Quantum energy of scalar vibrations on the star (3.12.12) lattice with two types of bond at T = 1/4

The infinite star (3.12.12) lattice has sites A to F in each cell (r₁,r₂). With a bare letter meaning cell 0, the bonds of type 1 are the translates of A–B, A–C, A–F(0,−1), B–C, B–E(−1,0) and C–D; those of type 2 are the translates of D–E, D–F and E–F. Each site has one displacement u, with mass 1 on A, B, C and 2 on D, E, F and a pinning energy (1/2)u². Bonds have energy ½κ(u − u′)², with κ = 1 on type 1 and 2 on type 2. With ħ and Boltzmann's constant 1, bound W, the excess of the quantum over the classical mean energy per mode.

Bounds are rounded outwards (lower ones down, upper ones up), and the gaps between them come from the printed numbers.

W is the mean of g = T(y coth y − 1), y = 2√x, over the eigenvalues x = ω² of D, the matrix of force constants with each row divided by the mass of its site. As a sum of 2Tx/(x + ν²) over Matsubara frequencies ν, g(x) has derivatives of alternating sign. The absolute entries of D map the site weights (2, 2, 2, 1, 1, 1) to (13, 13, 13, 6, 6, 6), at most 13/2 times as much, so x ≤ 13/2, and pinning gives x ≥ 1/2.

Each of the three sites A, B and C has one spring of 1 to mass 2 and two springs of 1 to mass 1, so Dᵢᵢ = 4 and (D²)ᵢᵢ = 4² + 1/2 + 2×1 = 37/2.
Each of the three sites D, E and F has two springs of 2 to mass 2 and one spring of 1 to mass 1, so Dᵢᵢ = 3 and (D²)ᵢᵢ = 3² + 2×1 + 1/2 = 23/2.

For k = 0, 1, …, the moments mₖ = ⟨xᵏ⟩ begin 1, 7/2, 15, 279/4, 1351/4, 13413/8, 33867/4, 692685/16. The means of (13/2 − x)xᵏ begin 3, 31/4, 111/4, 925/8, 2075/4, 38901/16. Those of (x − 1/2)xᵏ begin 3, 53/4, 249/4, 2423/8, 6031/4, 122055/16, and with both factors 25/4, 191/8, 407/4, 7375/16.

A Gauss, Radau or Lobatto rule replaces the spectrum by a few weighted nodes with the same moments up to order K, fixing none, one or both ends of x's range as nodes. The others are the roots of a polynomial that is orthogonal under the weight which vanishes at those ends. The rule integrates a Hermite interpolant of g, whose remainder has one sign, so rules with a node at 1/2 give lower bounds and the others upper bounds.
K = 1: Lobatto gives (1/2) g(1/2) + (1/2) g(13/2) ≈ 0.074 + 0.512, so W ≥ 0.586.
   Gauss gives g(7/2), so W ≤ 0.687.
K = 2: Radau gives (11/47) g(1/2) + (36/47) g(53/12) ≈ 0.0346 + 0.6137, so W ≥ 0.648.
   Radau gives (36/47) g(31/12) + (11/47) g(13/2) ≈ 0.426 + 0.240, so W ≤ 0.666.
K = 3: Lobatto gives (371/1992) g(1/2) + 0.702437 g(191/50) + (179/1608) g(13/2) ≈ 0.02756 + 0.51139 + 0.11408, so W ≥ 0.6530.
   Gauss, from the roots of 22x² − 138x + 153, gives 0.392904 g((69 − 3√155)/22) + 0.6071 g((69 + 3√155)/22) ≈ 0.14133 + 0.51583, so W ≤ 0.6572.
K = 4: Radau, from the roots of 358x² − 2682x + 4417, gives (800/6331) g(1/2) + 0.3736698 g(2.444617) + 0.499968 g(5.04700) ≈ 0.018698 + 0.199829 + 0.436751, so W ≥ 0.65527.
   Radau, from the roots of 742x² − 4218x + 4033, gives 0.329122 g(1.21645) + 0.6206614 g(4.468191) + 0.0502166 g(13/2) ≈ 0.103677 + 0.501094 + 0.051464, so W ≤ 0.65624.
K = 5: Lobatto, from the roots of 8438x² − 57802x + 83433, gives 0.107365 g(1/2) + 0.318982 g(2.06733) + 0.54851 g(4.7829) + 0.02514 g(13/2) ≈ 0.015887 + 0.151037 + 0.462854 + 0.025765, so W ≥ 0.65554.
   Gauss, from the roots of 50x³ − 474x² + 1271x − 826, gives 0.242755 g(0.956884) + 0.35715 g(3.3147) + 0.400098 g(5.20840) ≈ 0.06289 + 0.23628 + 0.35662, so W ≤ 0.65579.
K = 6: Radau, from the roots of 2422x³ − 24994x² + 76801x − 65100, gives 0.06959665 g(1/2) + 0.2256381 g(1.396252) + 0.3488439 g(3.651806) + 0.3559213 g(5.271513) ≈ 0.0102984 + 0.0792836 + 0.2464236 + 0.3196973, so W ≥ 0.655702.
   Radau, from the roots of 9122x³ − 82262x² + 207923x − 127788, gives 0.2250077 g(0.9078412) + 0.31784951 g(3.0487274) + 0.4481722 g(5.061410) + 0.0089706 g(13/2) ≈ 0.0557923 + 0.1985445 + 0.3922210 + 0.0091935, so W ≤ 0.655752.

Gaps are relative to the last row's midpoint, W ≈ 0.656.
K | W ≥ | W ≤ | gap/W
6 | 0.655702 | 0.655752 | 0.0076%
7 | 0.655712 | 0.655725 | 0.0020%
8 | 0.6557221 | 0.6557234 | 0.00020%
9 | 0.65572280 | 0.65572311 | 4.7×10⁻⁵%
These rules and 20 exact moments took 0.1 s. The Wigner–Kirkwood series begins 7/6 − 4/3 + 248/105 − 3088/675 ≈ −2.380, with growing terms. Over a range of T, K = 8 gives:
T | W ≥ | W ≤
1 | 0.272891 | 0.272892
1/2 | 0.466613 | 0.466614
1/4 | 0.655722 | 0.655724
1/8 | 0.775183 | 0.775210
1/16 | 0.837538 | 0.837580

Taking diagonal elements on B alone, with moments 1, 4, 37/2, 183/2, 1867/4, 2417, …, bounds its kinetic energy per coordinate: 0.48884203 ≤ ⟨p²/2m⟩ ≤ 0.48884215, where classically it is 1/8.